Stark shift of 2-methoxypyrazine at 80 kV/cm

Treat 2-methoxypyrazine (SMILES COc1cnccn1), with the dihedral N–C–O–C near 0°, as a rigid rotor with principal axes a, b and c, ignoring nuclear spin and any torsion or inversion (whose tunnelling can average away a component of a real dipole). Its calculated dipole (B3LYP/def2-SVPD) is 1.19 D along the a axis and 1.27 D along the b axis. With no angular momentum about the field, a state is a function of the field's direction n = (x, y, z) in the frame (a, b, c). In GHz, with its rounded rotational constants, a coupling of 0.5034 per D·kV/cm and L = −i n×∇ on the unit sphere,

H = 5.38 L_x² + 1.66 L_y² + 1.28 L_z² − 47.9x − 51.1y.

Bound its lowest eigenvalue E, and how well 80 kV/cm orients the dipole. All claims are about this model, not about experiment.

Bounds, including derived ones and any figure marked "at least", are rounded outwards (lower ones down, upper ones up), and the field term's minimum is rounded down. Gaps and percentages come from the printed bounds.

The field term alone gives E ≥ −70.0402. To use the kinetic energy, take Barta's bound E ≥ min Hψ/ψ with ψ = exp(k·n). The linear part of this local energy is (2.94k_x − 47.9)x + (6.66k_y − 51.1)y, when k_z = 0, and the rest is −5.38(n×k)_x² − 1.66(n×k)_y² − 1.28(n×k)_z². Cancelling the linear part, with k ≈ (16.3, 7.67, 0), proves E ≥ −758, worse than before. The better choice k = (2.4, 2, 0) has

Hψ/ψ ≈ −40.844x − 37.78y − 5.12x² + 12.288xy − 7.373y² − 31.082z².

Add 31.09(x² + y² + z² − 1), which is zero, and complete the squares:

25.97(x + 0.2366y − 0.7864)² + 22.26(y − 0.6315)² + 0.0084z² − 56.027.

Done in exact fractions, this gives E ≥ −56.03.

From above, k = (3, 2.6, 0) has |⟨n⟩| = coth 2|k| − 1/(2|k|) = 0.874052, with |k| = 3.96989, and energy (0.874052/3.96989)(1.47·3² + 3.33·2.6² − 47.9·3 − 51.1·2.6). Hence E ≤ −53.02.

For a convergent ladder, keep the spherical harmonics up to J, and within the rest replace the field term by its minimum, about −70.0402. That lowers H and leaves only shell J + 1 coupled; higher shells lie above 1.28(J + 2)(J + 3) − 70.0402. At J = 0 the coupled levels solve E = −47.9²/[3(−67.10 − E)] − 51.1²/[3(−63.38 − E)], the rest of shell 1 lies at −63.00, and the bound is the least of all these.

J | lower | Ritz (upper) | gap/|E| | time
0 | −85 | 0 | 160% | 5 ms
1 | −79 | −38 | 77% | 6 ms
2 | −69 | −49 | 38% | 5 ms
3 | −59.4 | −52.3 | 13% | 6 ms
4 | −53.85 | −53.13 | 1.4% | 6 ms
5 | −53.319 | −53.271 | 0.090% | 8 ms
6 | −53.2904 | −53.2873 | 0.0058% | 10 ms
7 | −53.28883 | −53.28867 | 0.00030% | 10 ms
8 | −53.288760 | −53.288753 | 1.3×10⁻⁵% | 20 ms
9 | −53.288758 | −53.288756 | 3.8×10⁻⁶% | 20 ms

So the exponentials miss E by 5.1% from below and 0.50% from above, and the ladder passes them at J = 4 and J = 4. Second-order perturbation theory, −(47.9²/2.94 + 51.1²/6.66)/3 = −391, is too low by at least 330. Harmonic libration about the field, with quanta 13.39 and 22.58, gives half their sum less 70.0402, or −52.06, too high by at least 1.2. Taken alone, the dipole along a gives [−36.790, −36.789] and the dipole along b gives [−34.906, −34.905]; their sum is too low by at least 18.

E is concave in the field, and its slope against the relative field is −√(47.9² + 51.1²)⟨cos⟩, for the angle between dipole and field. At 79.2 and 80.8 kV/cm it is at least −52.67886 and −53.89912, against at most −53.28875 midway. So (−52.67886 + 53.28875)/0.01 ≤ √(47.9² + 51.1²)⟨cos⟩ ≤ (−53.28875 + 53.89912)/0.01, and for 2-methoxypyrazine ⟨cos⟩ lies in [0.87077, 0.87146]. The last Ritz state has ⟨n⟩ = (0.653, 0.582, 0), uncertified, for a dipole along (0.684, 0.73, 0). The next eigenvalue of this H, 2.94 above E without a field, lies in [−39.29286, −39.29285] by the last row's matrices, which is 13.9958 to 13.9960 above it.

Gaps and ratios use the printed bounds unless stated. Intermediate decimals and uncertified values are each rounded from full precision, but the libration estimate uses the printed ones. The comparisons with E use the table's best bounds, which are tighter than the worked exponentials'.